A lower bound from an effective Hamiltonian: the π electrons of the radical C=C(Cl)[CH]C with its C5–H11 bond stretched to 1.50 Å

The radical C₄H₆Cl (SMILES C=C(Cl)[CH]C, with its heavy atoms numbered from the left), with its C5–H11 bond stretched from 1.09 to 1.50 Å. Bond lengths in Å: C1–C2 1.37; C2–C4 1.38. We keep 5 electrons in 4 delocalized ROHF/6-31G orbitals of the doublet, named by their main parts, and freeze the other 42. Filled in the mean field: 1 = p(C1) + p(C2) + p(Cl), 2 = p(C1) + p(C2) − p(Cl) + p(C4). Half filled: 3 = p(C1) − p(C4). Empty: 4 = p(C1) − p(C2) + p(C4).
H = Σ h_pq E_pq + ½ Σ (pq|rs) (E_pq E_rs − δ_qr E_ps), where E_pq = a†_p↑ a_q↑ + a†_p↓ a_q↓. It is defined by these rounded integrals, in millihartree, with h_pq = h_qp and (pq|rs) = (qp|rs) = (rs|pq). Any others are small, and are set to zero.
h11 = −1699, h22 = −1544, h33 = −1247, h44 = −1224, h12 = −3, h13 = 5, h14 = 108, h23 = 6, h24 = 109, h34 = −32
(11|11) = 373, (11|22) = 345, (11|33) = 246, (11|44) = 324, (22|22) = 335, (22|33) = 272, (22|44) = 334, (33|33) = 369, (33|44) = 349, (44|44) = 447
(12|12) = 118, (13|13) = 28, (14|14) = 50, (23|23) = 59, (24|24) = 60, (34|34) = 94
(11|12) = −40, (11|13) = 3, (11|14) = −32, (11|23) = 3, (11|24) = −53, (11|34) = 9, (22|12) = −11, (22|13) = 7, (22|14) = −21, (22|23) = 10, (22|24) = −32, (22|34) = 16, (33|12) = 74, (33|13) = −15, (33|14) = 5, (33|23) = −19, (33|24) = 36, (33|34) = −28, (44|12) = 92, (44|13) = 4, (44|14) = −56, (44|23) = 9, (44|24) = −27, (44|34) = 15
(12|13) = 2, (12|14) = −29, (12|23) = 8, (12|24) = 14, (12|34) = 8, (13|14) = 6, (13|23) = 41, (13|24) = 8, (13|34) = 48, (14|23) = 8, (14|24) = 45, (14|34) = 5, (23|24) = 13, (23|34) = 71, (24|34) = 9

The aim is a lower bound on the lowest doublet level from a small matrix. The search is for the few configurations that have to be treated exactly. The exact low levels and their states were computed first, by diagonalization. No proof relies on them, but they were used to pose the problem, and help to choose where to start, which bounds to try or keep and when to stop. A ket such as |2udu⟩ is the normalized, spin-adapted configuration with those occupations n1, n2, …, where u and d are single electrons that raise and lower the running spin by ½ (Condon–Shortley phases, creators in orbital order). Numbers are shown rounded, so 0.00 need not be exactly zero, and bounds are rounded outwards. Any number whose inputs aren't all shown comes from unrounded values, and a list of the lowest or largest may stop within a tie.

Setting up
E₁ ≤ E₂ ≤ … are the levels of H on the 20 doublet configurations of 5 electrons.
Measure energies from ⟨22u0|H|22u0⟩ = 2h11 + 2h22 + h33 + (11|11) + (22|22) + 4(11|22) + 2(11|33) + 2(22|33) − 2(12|12) − (13|13) − (23|23) = −2·1699 − 2·1544 − 1247 + 373 + 335 + 4·345 + 2·246 + 2·272 − 2·118 − 28 − 59 = −4932. The mean field of |22u0⟩, F_pq = h_pq + Σ_r n_r [(pq|rr) − ½(pr|rq)], has F11 = −522, F22 = −394.5, F33 = −113.5, F44 = 284, F23 = 10.5 and F34 = −15, with the rest at most 6.5 in size.
The lowest diagonal energies:
  |22u0⟩ at 0
  ⟨2u20|H|2u20⟩ = F33 − F22 + ½(33|33) − (22|33) + ½(23|23) = −113.5 + 394.5 + ½·369 − 272 + ½·59 = 223
  ⟨220u|H|220u⟩ = F44 − F33 + ½(33|33) − (33|44) + ½(34|34) = 284 + 113.5 + ½·369 − 349 + ½·94 = 280
  ⟨u220|H|u220⟩ = F33 − F11 + ½(33|33) − (11|33) + ½(13|13) = −113.5 + 522 + ½·369 − 246 + ½·28 = 361
  |2udu⟩ at 463, |2uud⟩ at 499

Round 1
Gershgorin's theorem, with positive weights w, comes from a square (w_g c_f ± w_f c_g)² in the amplitudes of each two coupled configurations. Outside a chosen model space, it puts H above the diagonal matrix G_f = H_ff − R_f/w_f, with R_f = Σ |H_fg| w_g over the others outside. If the model space has m configurations, then by min-max level m + 1 is at least the lowest row G_f.
Take |22u0⟩ as the model space. To reach a target t, start at w = 1 and keep raising each weight to the first whole number above R_f/(H_ff − t).
Take the target t = 0.4 H_ff − 140, the best for the fold below of ten that were tried, each raised by bisection as far as limited weights allow. Five rows fall short, the worst needing 514/274 = 1.9 for |2u20⟩, 431/308 = 1.4 for |220u⟩ and 521/357 = 1.5 for |u220⟩. The weights settle at 29 for |2u20⟩; 25 for |220u⟩; 22 for |u220⟩; 19 for |202u⟩; 17 for |ud2u⟩; 15 for |2u02⟩; 14 for |022u⟩; 7 to 13 for 12 more. For example:
  |2u20⟩: 223 − (71·25 to |220u⟩ + 94·15 to |2u02⟩ + 4570 to 13 others)/29 = −44
Let i and j run over a model space, and on the span of the other configurations let H be at least a diagonal matrix with entries b_f > e. Completing the square in their amplitudes folds them into the effective Hamiltonian M_ij = H_ij − Σ_f H_if H_fj/(b_f − e) (Löwdin's partitioning). As H − e has no more negative eigenvalues than M − e, and M falls as e rises, level k is at least the lesser of e and M's k-th eigenvalue.
Fold into |22u0⟩, with b_f = 0.4 H_ff − 140 and e = −97. This e is a round value near the best one, which was found numerically. The largest terms:
  |2uud⟩: coupling −44; H_ff = 499, b_f − e = 157
  |2udu⟩: coupling 75; H_ff = 463, b_f − e = 142
  |20u2⟩: coupling 60; H_ff = 923, b_f − e = 326
  |u2du⟩: coupling 50; H_ff = 549, b_f − e = 177
Then:
  M11 = 0 − 75²/142 − 50²/177 − 44²/157 − … = −98.21
So E₁ ≥ −98.3.
A configuration with the coupling v to M's eigenvector costs the bound v²/(b_f − e), against a second-order estimate of v²/(H_ff − e). Moving it into the model space should save about the difference, but moving in a low configuration may instead raise every b_f.
Candidates:
  |220u⟩: H_ff = 280, v = −1, cost 0.014, estimate 0.003
  |2u20⟩: H_ff = 223, v = −1, cost 0.022, estimate 0.003
  |2uud⟩: H_ff = 499, v = −44.1, cost 12, estimate 3.3
  |2udu⟩: H_ff = 463, v = 75, cost 40, estimate 10
  |u2du⟩: H_ff = 549, v = 50, cost 14, estimate 3.9
Moving in each pair, with a new scan of the targets for each:
  |220u⟩ and |2u20⟩, with t = 190: E₁ ≥ −67.7
  |220u⟩ and |2uud⟩, with t = 0.4 H_ff − 70: E₁ ≥ −75.8
  |220u⟩ and |2udu⟩, with t = 10: E₁ ≥ −67.9
  |220u⟩ and |u2du⟩, with t = 0.4 H_ff − 80: E₁ ≥ −78.1
  |2u20⟩ and |2uud⟩, with t = 110: E₁ ≥ −71.3
  |2u20⟩ and |2udu⟩, with t = 0.4 H_ff − 60: E₁ ≥ −67.0
  |2u20⟩ and |u2du⟩, with t = 110: E₁ ≥ −70.8
  |2uud⟩ and |2udu⟩, with t = −60: E₁ ≥ −71.0
  |2uud⟩ and |u2du⟩, with t = 0.4 H_ff − 120: E₁ ≥ −81.8
  |2udu⟩ and |u2du⟩, with t = 0.4 H_ff − 120: E₁ ≥ −73.4

Round 2
Take |22u0⟩, |2u20⟩ and |2udu⟩ as the model space.
Take the target t = 0.4 H_ff − 60. Five rows fall short, the worst needing 325/228 = 1.4 for |220u⟩, 457/277 = 1.65 for |u220⟩ and 624/473 = 1.3 for |202u⟩. The weights settle at 31 for |220u⟩; 29 for |u220⟩; 27 for |202u⟩; 25 for |ud2u⟩; 20 for |022u⟩; 19 for |u202⟩; 8 to 15 for 11 more. For example:
  |220u⟩: 280 − (59·27 to |202u⟩ + 58·25 to |ud2u⟩ + 3947 to 10 others)/31 = 55
Fold into |22u0⟩, |2u20⟩ and |2udu⟩, with b_f = 0.4 H_ff − 60 and e = −67. The largest terms:
  |220u⟩: couplings −1, −71, 35; H_ff = 280, b_f − e = 119
  |2uud⟩: couplings −44, −39, −29; H_ff = 499, b_f − e = 207
  |2u02⟩: couplings −9, 94, −17; H_ff = 738, b_f − e = 302
  |20u2⟩: couplings 60, −9, −79; H_ff = 923, b_f − e = 376
  |u220⟩: couplings 1, −53, 11; H_ff = 361, b_f − e = 151
Then:
  M11 = 0 − 50²/227 − 60²/376 − 44²/207 − … = −48.4
  M22 = 223 − 71²/119 − 94²/302 − 53²/151 − … = 109.6
  M33 = 463 − 79²/376 − 35²/119 − 39²/262 − … = 418.7
  M23 = 41.0 + 71·35/119 − 39·29/207 + 94·17/302 + … = 63.3
  M13 = 75.0 + 60·79/376 − 44·29/207 + 31·39/262 + … = 90.0
M's lower triangle:
  |22u0⟩: −48.4
  |2u20⟩: −5.7, 109.6
  |2udu⟩: 90.0, 63.3, 418.7
Its eigenvalues are −66.9, 100.2 and 446.6. So E₁ ≥ −67.
The eigenvector for E₁ is (0.98, 0.10, −0.19). Candidates:
  |220u⟩: H_ff = 280, v = −14.9, cost 1.9, estimate 0.64
  |20u2⟩: H_ff = 923, v = 73, cost 14, estimate 5.4
  |u220⟩: H_ff = 361, v = −6.6, cost 0.29, estimate 0.10
  |u2du⟩: H_ff = 549, v = 51.6, cost 12, estimate 4.3
  |udu2⟩: H_ff = 1188.5, v = −64, cost 8.5, estimate 3.3
Moving in each pair, with a new scan of the targets for each, but keeping equal weights where they do nearly as well:
  |220u⟩ and |20u2⟩, with t = 210: E₁ ≥ −51.0
  |220u⟩ and |u220⟩, with equal weights: E₁ ≥ −56.5
  |220u⟩ and |u2du⟩, with t = 0.4 H_ff: E₁ ≥ −56.2
  |220u⟩ and |udu2⟩, with t = 150: E₁ ≥ −62.9
  |20u2⟩ and |u220⟩, with equal weights: E₁ ≥ −54.2
  |20u2⟩ and |u2du⟩, with t = 90: E₁ ≥ −53.0
  |20u2⟩ and |udu2⟩, with t = 140: E₁ ≥ −55.4
  |u220⟩ and |u2du⟩, with equal weights: E₁ ≥ −56.8
  |u220⟩ and |udu2⟩, with equal weights: E₁ ≥ −57.7
  |u2du⟩ and |udu2⟩, with t = 90: E₁ ≥ −56.5

Round 3
Take |22u0⟩, |2u20⟩, |2udu⟩, |220u⟩ and |20u2⟩ as the model space.
Take the target t = 210. Three rows fall short, needing 409/151 = 2.7 for |u220⟩, 300/289 = 1.0 for |2uud⟩ and 532/478 = 1.1 for |202u⟩. The weights settle at 7 for |u220⟩; 3 for |2uud⟩, |u2du⟩, |u2ud⟩, |202u⟩, |u202⟩ and |ud2u⟩; 2 for 7 more; 1 elsewhere. For example:
  |u220⟩: 361 − (94·3 to |u202⟩ + 59·3 to |ud2u⟩ + 552 to 10 others)/7 = 217
Fold into |22u0⟩, |2u20⟩, |2udu⟩, |220u⟩ and |20u2⟩, with b_f = G_f and e = −51. The largest terms:
  |2uud⟩: couplings −44, −39, −29, −11, 37; H_ff = 499, b_f − e = 317
  |2u02⟩: couplings −9, 94, −17, 27, 19; H_ff = 738, b_f − e = 338
  |202u⟩: couplings −13, 33, −6.4, 59, 33; H_ff = 688, b_f − e = 300
  |u220⟩: couplings 1, −53, 11, −48, 0; H_ff = 361, b_f − e = 268
  |udu2⟩: couplings −64, 3.5, 12, 11, 211; H_ff = 1188.5, b_f − e = 602
  |02u2⟩: couplings 50, 0, −21, −6, 118; H_ff = 1236, b_f − e = 697
Then:
  M11 = 0 − 50²/308 − 64²/602 − 44²/317 − … = −28.5
  M22 = 223 − 94²/338 − 53²/268 − 50²/267 − … = 160.6
  M33 = 463 − 39²/363 − 38²/521 − 29²/317 − … = 450.0
  M44 = 280 − 59²/300 − 48²/268 − 58²/410 − … = 240.8
  M24 = −71 − 53·48/268 − 94·27/338 − 33·59/300 + … = −98.6
M's lower triangle:
  |22u0⟩: −28.5
  |2u20⟩: −3.4, 160.55
  |2udu⟩: 76.8, 44.0, 450.0
  |220u⟩: 1.2, −98.64, 41.9, 240.8
  |20u2⟩: 80.8, −14.4, −72.5, −23.1, 813.2
Its eigenvalues are −50.9, 85.3, 306.4, 461.1 and 834.1. So E₁ ≥ −51.
The eigenvector for E₁ is (0.98, 0.06, −0.17, 0.03, −0.10). Candidates:
  |2uud⟩: H_ff = 499, v = −44.5, cost 6.3, estimate 3.6
  |202u⟩: H_ff = 688, v = −11.1, cost 0.41, estimate 0.17
  |u220⟩: H_ff = 361, v = −5.73, cost 0.12, estimate 0.080
  |u2du⟩: H_ff = 549, v = 51, cost 8.3, estimate 4.3
  |udu2⟩: H_ff = 1188.5, v = −85.7, cost 12, estimate 5.9
Moving in each pair, with a new scan of the targets for each, but keeping equal weights where they do nearly as well:
  |2uud⟩ and |202u⟩, with t = 250: E₁ ≥ −50.2
  |2uud⟩ and |u220⟩, with equal weights: E₁ ≥ −46.9
  |2uud⟩ and |u2du⟩, with t = 160: E₁ ≥ −44.2
  |2uud⟩ and |udu2⟩, with t = 150: E₁ ≥ −46.8
  |202u⟩ and |u220⟩, with t = 0.4 H_ff + 130: E₁ ≥ −46.5
  |202u⟩ and |u2du⟩, with t = 200: E₁ ≥ −48.1
  |202u⟩ and |udu2⟩, with t = 250: E₁ ≥ −47.9
  |u220⟩ and |u2du⟩, with equal weights: E₁ ≥ −46.6
  |u220⟩ and |udu2⟩, with t = 360: E₁ ≥ −46.3
  |u2du⟩ and |udu2⟩, with t = 230: E₁ ≥ −44.9

Round 4
Take |22u0⟩, |2u20⟩, |2udu⟩, |220u⟩, |20u2⟩, |2uud⟩ and |u2du⟩ as the model space.
Take the target t = 160. One row falls short, needing 378/201 = 1.9 for |u220⟩. The weights settle at 2 for |u220⟩; 1 elsewhere. For example:
  |u220⟩: 361 − (94 to |u202⟩ + 60 to |u022⟩ + 224 to 9 others)/2 = 172
Fold into |22u0⟩, |2u20⟩, |2udu⟩, |220u⟩, |20u2⟩, |2uud⟩ and |u2du⟩, with b_f = G_f and e = −44.2. The largest terms:
  |2u02⟩: couplings −9, 94, −17, 27, 19, −2.4, −5.7; H_ff = 738, b_f − e = 429
  |202u⟩: couplings −13, 33, −6.4, 59, 33, 11, −11; H_ff = 688, b_f − e = 209
  |u220⟩: couplings 1, −53, 11, −48, 0, 0, 31; H_ff = 361, b_f − e = 216
  |u2ud⟩: couplings −31, 0, 39, −6.1, 17, −44.5, −38; H_ff = 637, b_f − e = 378
  |uud2⟩: couplings 0, 6.1, 38, 0, −50, −70, −33; H_ff = 1039.5, b_f − e = 751
  |udu2⟩: couplings −64, 3.5, 12, 11, 211, −62, 81; H_ff = 1188.5, b_f − e = 852
  |02u2⟩: couplings 50, 0, −21, −6, 118, −36, −35; H_ff = 1236, b_f − e = 839
Then:
  M11 = 0 − 64²/852 − 50²/839 − 31²/378 − … = −11.8
  M22 = 223 − 94²/429 − 53²/216 − 33²/209 − … = 176.2
  M33 = 463 − 39²/378 − 38²/751 − 17²/429 − … = 454.0
  M44 = 280 − 59²/209 − 48²/216 − 58²/320 − … = 233.8
  M24 = −71 − 53·48/216 − 33·59/209 − 94·27/429 + … = −98.4
M's lower triangle:
  |22u0⟩: −11.8
  |2u20⟩: 3.6, 176.21
  |2udu⟩: 78.8, 47.7, 454.0
  |220u⟩: 7.2, −98.38, 43.9, 233.85
  |20u2⟩: 72.7, −18.9, −76.5, −25.2, 843.1
  |2uud⟩: −49.6, −38.8, −20.9, −13.7, 52.4, 480.0
  |u2du⟩: 54.0, 22.5, −6.2, 32.1, −4.4, 35.8, 528.6
Its lowest eigenvalues are −44.2, 85.5, 305.7, 441.1 and 495.3. So E₁ ≥ −44.2.

A trial state for E₁
Let ψ be the normalized lowest state in a trial space of selected configurations, with the mean μ (an upper bound), the residual r = (H − μ)ψ and the variance σ² = |r|². Select |22u0⟩, |2u20⟩, |2udu⟩, |220u⟩, |20u2⟩, |2uud⟩ and |u2du⟩. Then μ = −26.5 and σ² = 12100. Here ψ = 0.97|22u0⟩ − 0.17|2udu⟩ − 0.09|u2du⟩ + 0.09|2uud⟩ − 0.08|20u2⟩ + 0.06|2u20⟩ + 0.04|220u⟩.
The largest |r| are 93 on |udu2⟩, 43 on |02u2⟩ and 38 on |u2ud⟩. Add all above 30, which takes the trial space from seven to 10 configurations. Then μ = −39.25 and σ² = 332.

Result
So E₁ lies in [−44.2, −39.2], a window of 5. Diagonalization gives E₁ = −39.80 and E₂ = 100 (computed).